Moments of a positive wave function for a quadratic-plus-sextic potential on the line

(a) A particle on the line has H = −d²/dx² + V with V = x⁶/4 − 6x² (ħ²/2m = 1). E₀ is its lowest energy. Enclose E₀ by the method of Handy and Bessis, with no trial state.
(b) As in (a), with V = x⁶ − 6x².

Bounds are rounded outwards (lower ones down, upper ones up). Gaps and percentages come from the rounded numbers as printed.

(a) The ground state has no node, so work among even states. By symmetry all formulas are written for x > 0.

The lowest eigenfunction ψ is positive, so μₙ = (x²ⁿ e^(−x⁴/8), ψ) are moments of a positive measure; set μ₀ = 1. Moving H onto the test function gives Eμₙ = (H(x²ⁿ e^(−x⁴/8)), ψ), which fixes each next moment.

Eμ₀ = −9μ₁/2 gives μ₁ = −2E/9. Now μ₁ ≥ 0, that is E ≤ 0.

Eμ₁ = −2μ₀ − 5μ₂/2 gives μ₂ = (4E² − 36)/45. By Cauchy–Schwarz, μ₀μ₂ − μ₁² ≥ 0, that is 4E² − 81 ≥ 0. Its real zeros are near −4.500 and 4.50. It is negative on [−4.4, 0], so E₀ < −4.4.

Eμ₂ = −12μ₁ − μ₃/2 gives μ₃ = (312E − 8E³)/45. By Cauchy–Schwarz, μ₁μ₃ − μ₂² ≥ 0, that is 4E⁴ − 177E² − 81 ≥ 0. Its real zeros are near −6.6860 and 6.69. It is negative on [−6.68, −4.4], so E₀ < −6.68.

Eμ₃ = 3μ₄/2 − 30μ₂ gives μ₄ = (−16E⁴ + 864E² − 2160)/135. By Cauchy–Schwarz, μ₂μ₄ − μ₃² ≥ 0, that is −4E⁶ + 297E⁴ − 5184E² + 1215 ≥ 0. Its real zeros are near −6.82260, −5.24, −0.487, 0.487, 5.24 and 6.82. It is negative for E ≤ −6.823, so E₀ > −6.823.

So −6.823 ≤ E₀ ≤ −6.680, a gap of 3.2% of the zero-point energy (4.51). Numerically (uncertified) E₀ ≈ −6.8006. On the same scale the lower bound misses it by 0.50%, and the upper bounds 0.000, −4.400 and −6.680 by 151%, 53% and 2.7%.

(b) The lowest eigenfunction ψ is positive, so μₙ = (x²ⁿ e^(−x⁴/4), ψ) are moments of a positive measure; set μ₀ = 1. Moving H onto the test function gives Eμₙ = (H(x²ⁿ e^(−x⁴/4)), ψ), which fixes each next moment.

Eμ₀ = −3μ₁ gives μ₁ = −E/3. Now μ₁ ≥ 0, that is E ≤ 0.

Eμ₁ = μ₂ − 2μ₀ gives μ₂ = (6 − E²)/3. By Cauchy–Schwarz, μ₀μ₂ − μ₁² ≥ 0, that is 9 − 2E² ≥ 0. Its real zeros are near −2.1213 and 2.12. It is negative for E ≤ −2.13, so E₀ > −2.13.

Eμ₂ = 5μ₃ − 12μ₁ gives μ₃ = (−E³ − 6E)/15. By Cauchy–Schwarz, μ₁μ₃ − μ₂² ≥ 0, that is −2E⁴ + 33E² − 90 ≥ 0. Its real zeros are near −3.61, −1.85679, 1.86 and 3.61. It is negative on [−1.856, 0], so E₀ < −1.856.

Eμ₃ = 9μ₄ − 30μ₂ gives μ₄ = (−E⁴ − 156E² + 900)/135. By Cauchy–Schwarz, μ₂μ₄ − μ₃² ≥ 0, that is −2E⁶ + 321E⁴ − 4752E² + 13500 ≥ 0. Its real zeros are near −12.0, −3.51, −1.94593, 1.95, 3.51 and 12.0. It is negative on [−2.13, −1.946], so E₀ > −1.946.

So −1.946 ≤ E₀ ≤ −1.856, a gap of 2.4% of the zero-point energy (3.74). Numerically (uncertified) E₀ ≈ −1.9155. On the same scale the lower bounds −2.130 and −1.946 miss it by 5.7% and 0.82%, and the upper bounds 0.000 and −1.856 by 51% and 1.6%.